Quantum Max Cut on a triangle-free graph with 9 vertices and 13 edges

On 9 qubits, hᵢⱼ = (1 − SWAPᵢⱼ)/2 projects on a singlet. Bound the top eigenvalue λ of Σ hᵢⱼ over the 13 edges 1–2, 1–6, 2–3, 2–5, 3–4, 3–9, 4–5, 4–8, 5–6, 6–7, 6–9, 7–8, 8–9.

Bounds are rounded outwards (lower ones down, upper ones up). Percentages come from the printed bounds, and the share of λ that the matching achieves is rounded down.

Any state's score bounds λ from below. A maximum cut, {1,4,5,7,9} | {2,3,6,8}, misses 2–3, 4–5, and scores 11/2 as a product state. Singlets on the matching 2–5, 3–9, 4–8, 6–7 leave 1/4 on the other edges, and score 4 + 9/4 = 6.25.

From above, a star of d edges has Σh ≤ (d+1)/2, so the positive parts of 2⟨h⟩ − 1 form a fractional matching. Its dual, yᵢ + yⱼ ≥ 1 with y = 1/2 on every vertex, gives λ ≤ (13 + 4.5)/2 = 8.75.

Squares of Hermitian operators are nonnegative, and expand by h² = h and {hᵢⱼ, hᵢₖ} = (hᵢⱼ + hᵢₖ − hⱼₖ)/2. Images are under (1 7)(2 8)(3 4)(5 9).
  (5 − 3h₁₂ − 2(h₂₃ + h₂₅))² = 25 − 15h₁₂ − 11(h₂₃ + h₂₅) − 3(h₁₃ + h₁₅) − 2h₃₅, weight 21, 2 images
  (4 − h₂₃ − 2h₃₄ − 3h₃₉)² = 16 − 4.5h₂₃ − 8h₃₄ − 10.5h₃₉ − h₂₄ − 1.5h₂₉ − 3h₄₉, weight 20, 2 images
  (6 − 3h₂₅ − 4h₄₅ − 2h₅₆)² = 36 − 18h₂₅ − 22h₄₅ − 13h₅₆ − 6h₂₄ − 3h₂₆ − 4h₄₆, weight 5, 2 images
  (9 − 4(h₁₆ + h₆₇) − 3(h₅₆ + h₆₉))² = 81 − 36(h₁₆ + h₆₇) − 28.5(h₅₆ + h₆₉) − 6(h₁₅ + h₁₉ + h₅₇ + h₇₉) − 8h₁₇ − 4.5h₅₉, weight 9
The weighted sum is ≥ 0, with constant 2×21×25 + 2×20×16 + 2×5×36 + 9×81 = 2779. Dropping non-edges, each coefficient of −h should reach 321:
  1–2, 7–8: 21×15 = 315, short by 6 each
  1–6, 6–7: 9×36 = 324
  2–3, 4–8: 21×11 + 20×4.5 = 321
  2–5, 8–9: 21×11 + 5×18 = 321
  3–4: 2×20×8 = 320, short by 1
  3–9, 4–5: 20×10.5 + 5×22 = 320, short by 1 each
  5–6, 6–9: 5×13 + 9×28.5 = 321.5
Since h ≤ 1, λ ≤ (2779 + 15)/321 < 8.7041.

Diagonalization certifies 7.92201 ≤ λ ≤ 7.92202. Measured from the lower end, the stars are 10% off and these squares 9.9%. At level k of a hierarchy, a semidefinite program finds the best sum of squares of degree-k polynomials in Paulis or swaps:
  Pauli level 1 (20 moments): λ ≤ 11.4994, 45% off
  swap level 1 (218 moments): λ ≤ 8.0970, 2.2% off
  Pauli level 2 (218 moments, 0.1 s): λ ≤ 7.9675, 0.57% off
  swap level 1 plus products of two edges (689 moments, 0.6 s): λ ≤ 7.92202, <0.001% off

Uncertified ⟨h⟩ at swap level 1 (in brackets, the top eigenstate), for one edge of each symmetry class: 0.68 (0.62) on 1–2, 0.65 (0.64) on 1–6, 0.54 (0.55) on 2–3, 0.70 (0.73) on 2–5, 0.69 (0.77) on 3–4, 0.66 (0.54) on 3–9, 0.48 (0.50) on 5–6. The relaxation puts 12.192 on the 36 pairs within {1…9}, where a total spin ≥ 1/2 allows (9 − 1)(9 + 3)/8 = 12. That constraint alone gives 8.0590, closing 22% of the gap.

Total spin 9/2 scores 0. For each lower total spin S, the top eigenvalue, and its bound from swap level 1 with ⟨hS²⟩ = S(S+1)⟨h⟩ imposed:
  S = 7/2, irrep [8,1], dimension 9 − 1 = 8: x/2 ≈ 2.850, where x³ − 11x² + 36x − 33 = 0; bound 2.855
  S = 5/2, irrep [7,2], dimension 36 − 9 = 27: 5.197; bound 5.376
  S = 3/2, irrep [6,3], dimension 84 − 36 = 48: 6.938; bound 7.149
  S = 1/2, irrep [5,4], dimension 126 − 84 = 42: 7.922; bound 8.049
Only S = 1/2 has a bound reaching λ.

By the printed squares alone, the matching achieves 6.25/8.7041 ≥ 71.8% of λ. With an integral matching the star formula would read (13 + 4)/2 = 8.5, which the squares miss but diagonalization confirms.